Proving the ground-state spin of a six-site cluster with nine bonds as a hopping varies

The six sites have one orbital each, and the nine bonds are 1–2–3–4–5, 1–3, 1–4, 1–5, 1–6 and 3–6. The Hamiltonian is H = −t Σ hᵢⱼ + U Σ nᵢ↑nᵢ↓, where hᵢⱼ = Σσ (c†ᵢσ cⱼσ + h.c.) hops along a bond. Here t = −1 and U = 8, so energies are in units of |t|.

Let H(λ) be this Hamiltonian with the hopping on 3–4 multiplied by λ. E(S) is the finite model's lowest energy with six electrons and total spin S. Which spin is lowest at each point of 1.2 ≤ λ ≤ 2.4?

Lower bounds are rounded down, intervals where the spin is proved are rounded inwards, and those that contain a crossing outwards. Percentages come from the printed intervals.

Values on a grid prove nothing in between, but each E is a minimum of functions linear in λ, and so is concave. It therefore lies above the chord through any two lower bounds, between their points, and below the straight line ⟨H(λ)⟩ of any one trial state, whose slope is that state's hopping energy on the scaled bonds per unit λ. The lower bounds below come from verified Cholesky factorizations (the numbers of multiplets are 175 for S = 0 and 189 for S = 1; 0.2 s in all), and the lines from the lowest state at each point, rounded upwards.

λ | E(0) ≥ | line above E(0) | E(1) ≥ | line above E(1) | other spins ≥
1.2 | −2.3039 | −1.6561 − 0.5397λ | −2.1699 | −1.2201 − 0.7913λ | −1.5215
1.6 | −2.5927 | −1.1429 − 0.906λ | −2.5581 | −0.7611 − 1.123λ | −1.9071
1.77 | −2.7591 | −0.9046 − 1.0476λ | −2.7578 | −0.5922 − 1.2234λ | −2.1106
1.8 | −2.7909 | −0.8637 − 1.0705λ | −2.7947 | −0.5639 − 1.2393λ | −2.1480
2 | −3.0190 | −0.606 − 1.2064λ | −3.0523 | −0.3846 − 1.3338λ | −2.4077
2.4 | −3.5438 | −0.1772 − 1.4027λ | −3.6162 | −0.0714 − 1.4769λ | −2.9705

The lines above E(1) from λ = 2 and 2.4 meet at λ ≈ 2.18868, at a height of −3.3039. The nearest rival chord, under E(0), is at −3.2665 there and clears both ends too, so S = 1 on that whole interval. Between λ = 1.77 and 1.8, the chord under E(1) minus the line −0.9046 − 1.0476λ above E(0) goes from 0.001052 to −0.00442, which gives S = 0 from 1.77 up to 1.7757. Between λ = 2 and 1.8, the chord under E(0) minus the line −0.3846 − 1.3338λ above E(1) goes from 0.0332 to −0.00546, which gives S = 1 from 2 down to 1.829. The points were chosen one at a time, each near the middle of a long stretch that was still open. Using every interval's chords and the lines from its two ends, they decide this much:

point added | proved | share of the range left open
1.2 and 2.4 | S = 0 on (1.2, 1.4); S = 1 on (2.24, 2.4) | 70%
2 | S = 0 on (1.2, 1.43); S = 1 on (1.93, 2.4) | 42%
1.6 | S = 0 on (1.2, 1.7); S = 1 on (1.88, 2.4) | 15%
1.8 | S = 0 on (1.2, 1.763); S = 1 on (1.785, 2.4) | 1.8%
1.77 | S = 0 on (1.2, 1.7757); S = 1 on (1.7791, 2.4) | 0.28%

The singlet and the triplet cross somewhere in 1.7757 ≤ λ ≤ 1.7791. At λ = 1.77 their lines' slopes are −1.0476 and −1.2234, so raising λ favours the triplet.